Testing the correlations of five spins 3/2

Let Cᵢⱼ = 4⟨Sᵢ·Sⱼ⟩, with ħ = 1. Does any state have these values?
  (a) C₁₂ = −8.5, C₁₃ = −0.5, C₁₄ = −10, C₁₅ = −4, C₂₃ = −8.6, C₂₄ = −3.5, C₂₅ = −3.6, C₃₄ = −4.6, C₃₅ = −6, C₄₅ = 1.6
  (b) C₁₂ = −6, C₁₃ = 0, C₁₄ = −3, C₁₅ = −6, C₂₃ = −6, C₂₄ = 0, C₂₅ = 0, C₃₄ = −6, C₃₅ = −3, C₄₅ = 0
  (c) C₁₂ = −0.9, C₁₃ = −1.1, C₁₄ = −1.4, C₁₅ = −9.9, C₂₃ = −1.1, C₂₄ = −12.9, C₂₅ = −4.1, C₃₄ = −4.2, C₃₅ = −0.6, C₄₅ = −4.4
  (d) C₁₂ = −3, C₁₃ = −5.4, C₁₄ = −2.5, C₁₅ = −13.4, C₂₃ = −8, C₂₄ = −9.5, C₂₅ = −4.5, C₃₄ = −4.5, C₃₅ = 3.9, C₄₅ = −0.5

(a) Each lies in a pair's range, [−15, 9]. The total spin S of a group fixes Σ Sᵢ·Sⱼ over its pairs at [S(S+1) − Σ s(s+1)]/2, and two groups with largest spins a ≥ b have a scalar product of at least −b(a + 1). So sums of C have floors, which the tables test on each group of sites.

For three sites, the sum over all pairs is at least 4·(3/4 − 3·(15/4))/2, at S = 1/2. The sum from each site in turn to the rest, such as C₁₂ + C₁₃, is at least 4·(−3/2)·4.
sites | all pairs ≥ −21 | each site with the rest ≥ −24
1 2 3 | −17.6 | −9, −17.1, −9.1
1 2 4 | −22 | −18.5, −12, −13.5
1 2 5 | −16.1 | −12.5, −12.1, −7.6
1 3 4 | −15.1 | −10.5, −5.1, −14.6
1 3 5 | −10.5 | −4.5, −6.5, −10
1 4 5 | −12.4 | −14, −8.4, −2.4
2 3 4 | −16.7 | −12.1, −13.2, −8.1
2 3 5 | −18.2 | −12.2, −14.6, −9.6
2 4 5 | −5.5 | −7.1, −1.9, −2
3 4 5 | −9 | −10.6, −3, −4.4

So no state has them: C₁₂ + C₁₄ + C₂₄ = −8.5 − 10 − 3.5 = −22 is 4.8% beyond its floor.

(b) Each lies in a pair's range, [−15, 9].

sites | all pairs ≥ −21 | each site with the rest ≥ −24
1 2 3 | −12 | −6, −12, −6
1 2 4 | −9 | −9, −6, −3
1 2 5 | −12 | −12, −6, −6
1 3 4 | −9 | −3, −6, −9
1 3 5 | −9 | −6, −3, −9
1 4 5 | −9 | −9, −3, −6
2 3 4 | −12 | −6, −12, −6
2 3 5 | −9 | −6, −9, −3
2 4 5 | 0 | 0, 0, 0
3 4 5 | −9 | −9, −6, −3

For four sites, the sum over all pairs is at least 4·(0 − 4·(15/4))/2, at S = 0. The sum from each site in turn to the rest, such as C₁₂ + C₁₃ + C₁₄, is at least 4·(−3/2)·(11/2). The three ways of splitting them into two pairs give sums such as C₁₃ + C₁₄ + C₂₃ + C₂₄, of at least 4·(−3)·4.
sites | all pairs ≥ −30 | each site with the rest ≥ −33 | two against two ≥ −48
1 2 3 4 | −21 | −9, −12, −12, −9 | −9, −21, −12
1 2 3 5 | −21 | −12, −12, −9, −9 | −12, −21, −9
1 2 4 5 | −15 | −15, −6, −3, −6 | −9, −12, −9
1 3 4 5 | −18 | −9, −9, −9, −9 | −18, −12, −6
2 3 4 5 | −15 | −6, −15, −6, −3 | −9, −12, −9

For five sites, the sum over all pairs is at least 4·(3/4 − 5·(15/4))/2, at S = 1/2. The sum from each site in turn to the rest, such as C₁₂ + C₁₃ + C₁₄ + C₁₅, is at least 4·(−3/2)·7.
sites | all pairs ≥ −36 | each site with the rest ≥ −42
1 2 3 4 5 | −30 | −15, −12, −15, −9, −9

All pass, which alone proves nothing. They belong to the mixture of 40% (1,5)(2,3)↑₄, 40% (1,2)(3,4)↑₅ and 20% (1,4)(3,5)↑₂, where (i,j) is a singlet and an arrow a fully polarized spin.

(c) Each lies in a pair's range, [−15, 9].

sites | all pairs ≥ −21 | each site with the rest ≥ −24
1 2 3 | −3.1 | −2, −2, −2.2
1 2 4 | −15.2 | −2.3, −13.8, −14.3
1 2 5 | −14.9 | −10.8, −5, −14
1 3 4 | −6.7 | −2.5, −5.3, −5.6
1 3 5 | −11.6 | −11, −1.7, −10.5
1 4 5 | −15.7 | −11.3, −5.8, −14.3
2 3 4 | −18.2 | −14, −5.3, −17.1
2 3 5 | −5.8 | −5.2, −1.7, −4.7
2 4 5 | −21.4 | −17, −17.3, −8.5
3 4 5 | −9.2 | −4.8, −8.6, −5

So no state has them: C₂₄ + C₂₅ + C₄₅ = −12.9 − 4.1 − 4.4 = −21.4 is 1.9% beyond its floor.

(d) Each lies in a pair's range, [−15, 9].

sites | all pairs ≥ −21 | each site with the rest ≥ −24
1 2 3 | −16.4 | −8.4, −11, −13.4
1 2 4 | −15 | −5.5, −12.5, −12
1 2 5 | −20.9 | −16.4, −7.5, −17.9
1 3 4 | −12.4 | −7.9, −9.9, −7
1 3 5 | −14.9 | −18.8, −1.5, −9.5
1 4 5 | −16.4 | −15.9, −3, −13.9
2 3 4 | −22 | −17.5, −12.5, −14
2 3 5 | −8.6 | −12.5, −4.1, −0.6
2 4 5 | −14.5 | −14, −10, −5
3 4 5 | −1.1 | −0.6, −5, 3.4

So no state has them: C₂₃ + C₂₄ + C₃₄ = −8 − 9.5 − 4.5 = −22 is 4.8% beyond its floor.